H in a harmonic well, m = 1: from a local energy fitted at a few configurations to a proof

An electron moves at distance r from a charge 1 fixed at the origin, and at distance ρ from the z axis. A harmonic trap centred on the origin has frequency 2.5 along z and 0 across. E is the lowest level with angular momentum 1 about the z axis. In atomic units
  H = −∇²/2 + V, with V = 25z²/8 − 1/r.
A large variational calculation gives E ≈ 1.043700 (computed), and the continuum for this symmetry starts at 1.25. The task is to prove a lower bound without a basis set.

The configurations are 0 ≤ ρ ≤ r, and V = −1/r + 25r²/8 − 25ρ²/8. The lowest state is unique and has no nodes beyond those that its symmetry forces, so it is χ times a function of r and ρ, where χ = x + iy. As ∇²χ = 0, ∇²(χf) = χΔf, where Δf = ∇²f + 2∇χ·∇f/χ. Then
  |∇r|² = 1, |∇ρ|² = 1, ∇r·∇ρ = ρ/r, Δr = 4/r, Δρ = 3/ρ.

The local energy of φ = χ exp(−S) is
  W = Hφ/φ = V + ΔS/2 − |∇S|²/2.
For any state ψ of this form, integration by parts gives ⟨ψ|H − W|ψ⟩ = ∫|∇ψ − ψ∇φ/φ|²/2 ≥ 0, so E ≥ inf W (Barta's inequality). Here S must be finite inside the region. It may have cusps, but no kink across a surface, which would add a delta function to W. It is easy to choose the coefficients that maximize the lowest W on a sample of configurations, but that proves nothing, since the optimum tends to push W down wherever it is not sampled. So minimize W numerically to find a counterexample, a simple configuration where W is lower, add it to the sample, and optimize again. The coefficients are rounded one at a time, optimizing the rest again. Rounding can lower W a little. The final bound is a round number just below inf W, and its gap to E comes from the printed numbers. Where W can diverge, the constraint is that its leading coefficient is not negative. Limits are for ε → 0⁺.

Take S = αr + β(r² − ρ²) + γ ln(10 + ρ), for which
  W = (2α − 1)/r + β + 25r²/8 − 25ρ²/8 + 3γ/(2ρ(10 + ρ)) − γ/(2(10 + ρ)²) − (α + 2βr)²/2 − (γ/(10 + ρ) − 2βρ)²/2 − ρ(α + 2βr)(γ/(10 + ρ) − 2βρ)/r.
The last two terms of S were picked by scanning about 55 simple ones, with constants sized from the variational wave function. That scan already optimized S over all configurations, and proved E ≥ 1.015 with
  S = 0.21r + 1.21(r² − ρ²) + 5 ln(10 + ρ).
Here the coefficients are found again from a sample, and the known optimum's gap to E sets how finely to round, and when to stop.

Begin with a sample of typical configurations, drawn at random from the variational wave function and moved to the nearest points of a coarse grid:
  r = 1.1, ρ = 1 (at 65° to the axis): W = −α²/2 − 21αβ/55 − 10αγ/121 − 21β²/50 − γ²/242 + 20α/11 + β + 16γ/121 − 89/352
  r = 2.5, ρ = 1.5 (at 37° to the axis): W = −0.5α² − 3.2αβ − 6αγ/115 − 8β² − 2γ²/529 + 0.8α + β + 44γ/529 + 12.1
  r = 3, ρ = 1.5 (at 30° to the axis): W = −α²/2 − 9αβ/2 − αγ/23 − 27β²/2 − 2γ²/529 + 2α/3 + β + 44γ/529 + 1993/96
  r = 2, ρ = 1.5 (at 49° to the axis): W = −α²/2 − 7αβ/4 − 3αγ/46 − 7β²/2 − 2γ²/529 + α + β + 44γ/529 + 159/32
  r = 1.75, ρ = 1.5 (at 59° to the axis): W = −α²/2 − 13αβ/14 − 12αγ/161 − 13β²/8 − 2γ²/529 + 8α/7 + β + 44γ/529 + 1763/896
  r = 1, ρ = 1 (perpendicular to the axis): W = −α²/2 − αγ/11 − γ²/242 + 2α + β + 16γ/121 − 1
  r = 1.5, ρ = 1 (at 42° to the axis): W = −α²/2 − 5αβ/3 − 2αγ/33 − 5β²/2 − γ²/242 + 4α/3 + β + 16γ/121 + 311/96
  r = 0.6, ρ = 0.5 (at 56° to the axis): W = −α²/2 − 11αβ/30 − 5αγ/63 − 11β²/50 − 2γ²/441 + 10α/3 + β + 124γ/441 − 127/96
The last four were added one at a time, because the fits to smaller samples overshot the computed E by too much. This sample's fit is still poor, but 40 draws gave no other configurations.

Round 1. The best coefficients for the sample are about γ = −50, β = −1.795 and α = 6.71, and the lowest W in it is then 1.671. That is above the computed E, so W must be lower somewhere else.
A counterexample is r = 0.5 + ε, ρ = ε (along the axis), where
  εW → 3γ/20.
With these coefficients that is −7.5, so W → −∞. Add it to the sample.

Round 2. The best coefficients for the sample are about γ = 0, β = 0.53 and α = 1.64, and the lowest W in it is then 1.464. That is above the computed E, so W must be lower somewhere else.
A counterexample is r = 1/ε, ρ = 1/ε (far away, perpendicular to the axis), where
  W → β − α²/2.
With these coefficients that is −0.81. Add it to the sample.

Round 3. The best coefficients for the sample are about γ = 15, β = 1.23 and α = −0.084, and the lowest W in it is then 1.226. That is above the computed E, so W must be lower somewhere else.
A counterexample is r = 3, ρ = 3 (perpendicular to the axis), where
  W = −α²/2 − αγ/13 − γ²/338 + 2α/3 + β + 6γ/169 − 1/3.
With these coefficients that is 0.801. Add it to the sample.

Round 4. The best coefficients for the sample are about γ = 6.4, β = 1.245 and α = 0.081, and the lowest W in it is then 1.028.
A counterexample is r = 5, ρ = 3 (at 37° to the axis), where
  W = −0.5α² − 6.4αβ − 3αγ/65 − 32β² − γ²/338 + 0.4α + β + 6γ/169 + 49.8.
With these coefficients that is 0.910. Add it to the sample.

Round 5. The best coefficients for the sample are about γ = 6.3, β = 1.243 and α = 0.086, and the lowest W in it is then 1.028.
A counterexample is r = 4, ρ = 3 (at 49° to the axis), where
  W = −α²/2 − 7αβ/2 − 3αγ/52 − 14β² − γ²/338 + α/2 + β + 6γ/169 + 173/8.
With these coefficients that is 0.977. Add it to the sample.

Round 6. The best coefficients for the sample are about γ = 6.1, β = 1.239 and α = 0.1, and the lowest W in it is then 1.027.
A counterexample is r = 2.4, ρ = 2 (at 56° to the axis), where
  W = −α²/2 − 22αβ/15 − 5αγ/72 − 88β²/25 − γ²/288 + 5α/6 + β + 17γ/288 + 61/12.
With these coefficients that is 1.004. Add it to the sample.

Round 7. The best coefficients for the sample are about γ = 5.6, β = 1.23 and α = 0.129, and the lowest W in it is then 1.024.
A counterexample is r = 2, ρ = 2 (perpendicular to the axis), where
  W ≈ −0.5 + α + β + 0.059γ − (0.707α + 0.0589γ)².
With these coefficients that is 1.012. Add it to the sample.

Round 8. The best coefficients for the sample are about γ = 5.5, β = 1.221 and α = 0.179, and the lowest W in it is then 1.020.
A counterexample is r = 2.2, ρ = 2 (at 65° to the axis), where
  W = −α²/2 − 42αβ/55 − 5αγ/66 − 42β²/25 − γ²/288 + 10α/11 + β + 17γ/288 + 191/88.
With these coefficients that is 1.012. Add it to the sample.

Round 9. The best coefficients for the sample are about γ = 5, β = 1.212 and α = 0.207, and the lowest W in it is then 1.019.
A counterexample is r = 1.87, ρ = 1.7 (at 65° to the axis), where
  W ≈ 1.3618 + 1.0695α + β + 0.071762γ − (0.70711α + 0.45898β + 0.054942γ)² − (1.0016β − 0.025178γ)².
With these coefficients that is 1.015. Add it to the sample.

Round 10. The best coefficients for the sample are about γ = 5.5, β = 1.219 and α = 0.178, and the lowest W in it is then 1.019.
No configuration is much lower now. With S = 0.178r + 1.219(r² − ρ²) + 5.5 ln(10 + ρ), the inequality W ≥ 1.016, with its denominators cleared, was verified rigorously for all configurations by Bernstein subdivision. That proves E ≥ 1.016, which leaves a gap of 0.028 to the computed E. This bound is better than the 1.015 that the scan had already proved. Without rounding, the lowest W in the sample could reach 1.019 (computed). So no coefficients can give more than about that, and the rest of the gap needs more terms.